A characteristic polynomial for the quantum dimer model on a graph of ten sites and 20 bonds

The bonds ⟨ij⟩ are 1–2, 1–3, 1–4, 1–5, 2–5, 2–6, 2–7, 3–6, 3–8, 3–9, 4–7, 4–8, 4–10, 5–9, 5–10, 6–7, 6–10, 7–9, 8–9, 8–10. The states are the coverings of all sites by disjoint bonds. Each way of re-pairing two dimers has amplitude −t, and adds v to the energy of the covering that allows it. Enclose the lowest eigenvalue E₀ for
  (a) t = 3; v = 5
  (b) t = 2; v = 5
  (c) t = 1; v = −4
  (d) t = 1; v = 5

Bounds are rounded outwards (lower ones down, upper ones up). Percentages come from the rounded numbers as printed.

(a) No off-diagonal element is positive, so by Perron–Frobenius some ground state is nonnegative and has every symmetry. Up to the site permutations (1 10 7 3 5 4 6 9)(2 8) and (1 7)(3 9)(5 6), the amplitudes (with their weights) are ψ₁ on [1–2 3–6 4–7 5–9 8–10] (8), ψ₂ on [1–2 3–6 4–8 5–10 7–9] (8), ψ₃ on [1–2 3–8 4–10 5–9 6–7] (8). The weight w counts the configurations that share an amplitude. H is symmetric for the squared norm Σ wψ², and ⟨H⟩ = Σ wψ(Hψ)/Σ wψ². On the amplitudes, H acts as
  (Hψ)₁ = 14ψ₁ − 6ψ₂
  (Hψ)₂ = −6ψ₁ + 15ψ₂ − 3ψ₃
  (Hψ)₃ = −3ψ₂ + 5ψ₃
The sums of the principal minors, size by size, are 14 + 15 + 5 = 34; 174 + 70 + 66 = 310; 744. So q(x) = det(x − H) = x³ − 34x² + 310x − 744.

Expand about a whole number just below the spectrum: q(3 + u) = u³ − 25u² + 133u − 93. The roots u are real because H is Hermitian, and positive because the signs alternate. With cₖ the coefficient of uᵏ, Σ 1/u = −c₁/c₀ and Σ 1/u² = (c₁² − 2c₀c₂)/c₀², and each sum exceeds the term of the lowest root. Σ 1/u = 133/93 gives E₀ ≥ 3.6992 (Newton's step), and Σ 1/u² = (133² − 2·93·25)/93² gives E₀ ≥ 3 + 93/√13039 ≥ 3.8144. The quotient of the sums is a weighted mean of the roots, so E₀ ≤ 3 + 133·93/13039 ≤ 3.9487. The trial state ψ = (3, 5, 12) has Hψ = (12, 21, 45) and ⟨H⟩ = (288 + 840 + 4320)/(72 + 200 + 1152) = 681/178 ≤ 3.8259.

Hence 3.8144 ≤ E₀ ≤ 3.8259, a gap of 0.98% of the trial energy's depth below the best unsymmetrized configuration (at 5). Numerically (uncertified) E₀ ≈ 3.8221, so the lower bound has 67% of the slack.

(b) Now
  (Hψ)₁ = 16ψ₁ − 4ψ₂
  (Hψ)₂ = −4ψ₁ + 15ψ₂ − 2ψ₃
  (Hψ)₃ = −2ψ₂ + 5ψ₃
The minors add to 16 + 15 + 5 = 36; 224 + 80 + 71 = 375; 1056. So q(x) = x³ − 36x² + 375x − 1056.

Now q(4 + u) = u³ − 24u² + 135u − 68. Σ 1/u = 135/68 gives E₀ ≥ 4.5037, and Σ 1/u² = (135² − 2·68·24)/68² gives E₀ ≥ 4 + 68/√14961 ≥ 4.5559. Their quotient gives E₀ ≤ 4 + 135·68/14961 ≤ 4.6136. The trial state ψ = (1, 3, 12) has Hψ = (4, 17, 54) and ⟨H⟩ = (32 + 408 + 5184)/(8 + 72 + 1152) = 703/154 ≤ 4.5650.

Hence 4.5559 ≤ E₀ ≤ 4.5650, a gap of 2.1% of the trial energy's depth below the best unsymmetrized configuration (at 5). Numerically E₀ ≈ 4.55772, so the upper bound has 80% of the slack.

(c) Now
  (Hψ)₁ = −18ψ₁ − 2ψ₂
  (Hψ)₂ = −2ψ₁ − 12ψ₂ − ψ₃
  (Hψ)₃ = −ψ₂ − 4ψ₃
The minors add to −18 − 12 − 4 = −34; 212 + 72 + 47 = 331; −830. So q(x) = x³ + 34x² + 331x + 830.

Now q(−19 + u) = u³ − 23u² + 122u − 44. Σ 1/u = 61/22 gives E₀ ≥ −18.6394, and Σ 1/u² = (122² − 2·44·23)/44² gives E₀ ≥ −19 + 44/√12860 ≥ −18.6120. Their quotient gives E₀ ≤ −19 + 122·44/12860 ≤ −18.5825. The trial state ψ = (7, 2, 0) has Hψ = (−130, −38, −2) and ⟨H⟩ = (−7280 − 608)/(392 + 32) = −986/53 ≤ −18.6037.

Hence −18.6120 ≤ E₀ ≤ −18.6037, a gap of 0.32% of the trial energy's depth below the best unsymmetrized configuration (at −16). Numerically E₀ ≈ −18.61135, so the upper bound has 92% of the slack.

(d) Now
  (Hψ)₁ = 18ψ₁ − 2ψ₂
  (Hψ)₂ = −2ψ₁ + 15ψ₂ − ψ₃
  (Hψ)₃ = −ψ₂ + 5ψ₃
The minors add to 18 + 15 + 5 = 38; 266 + 90 + 74 = 430; 1312. So q(x) = x³ − 38x² + 430x − 1312.

Now q(4 + u) = u³ − 26u² + 174u − 136. Σ 1/u = 87/68 gives E₀ ≥ 4.7816, and Σ 1/u² = (174² − 2·136·26)/136² gives E₀ ≥ 4 + 136/√23204 ≥ 4.8928. Their quotient gives E₀ ≤ 4 + 174·136/23204 ≤ 5.0199. The trial state ψ = (0, 1, 10) has Hψ = (−2, 5, 49) and ⟨H⟩ = (40 + 3920)/(8 + 800) = 495/101 ≤ 4.9010.

Hence 4.8928 ≤ E₀ ≤ 4.9010, a gap of 8.3% of the trial energy's depth below the best unsymmetrized configuration (at 5). Numerically E₀ ≈ 4.89793, so the lower bound has 63% of the slack.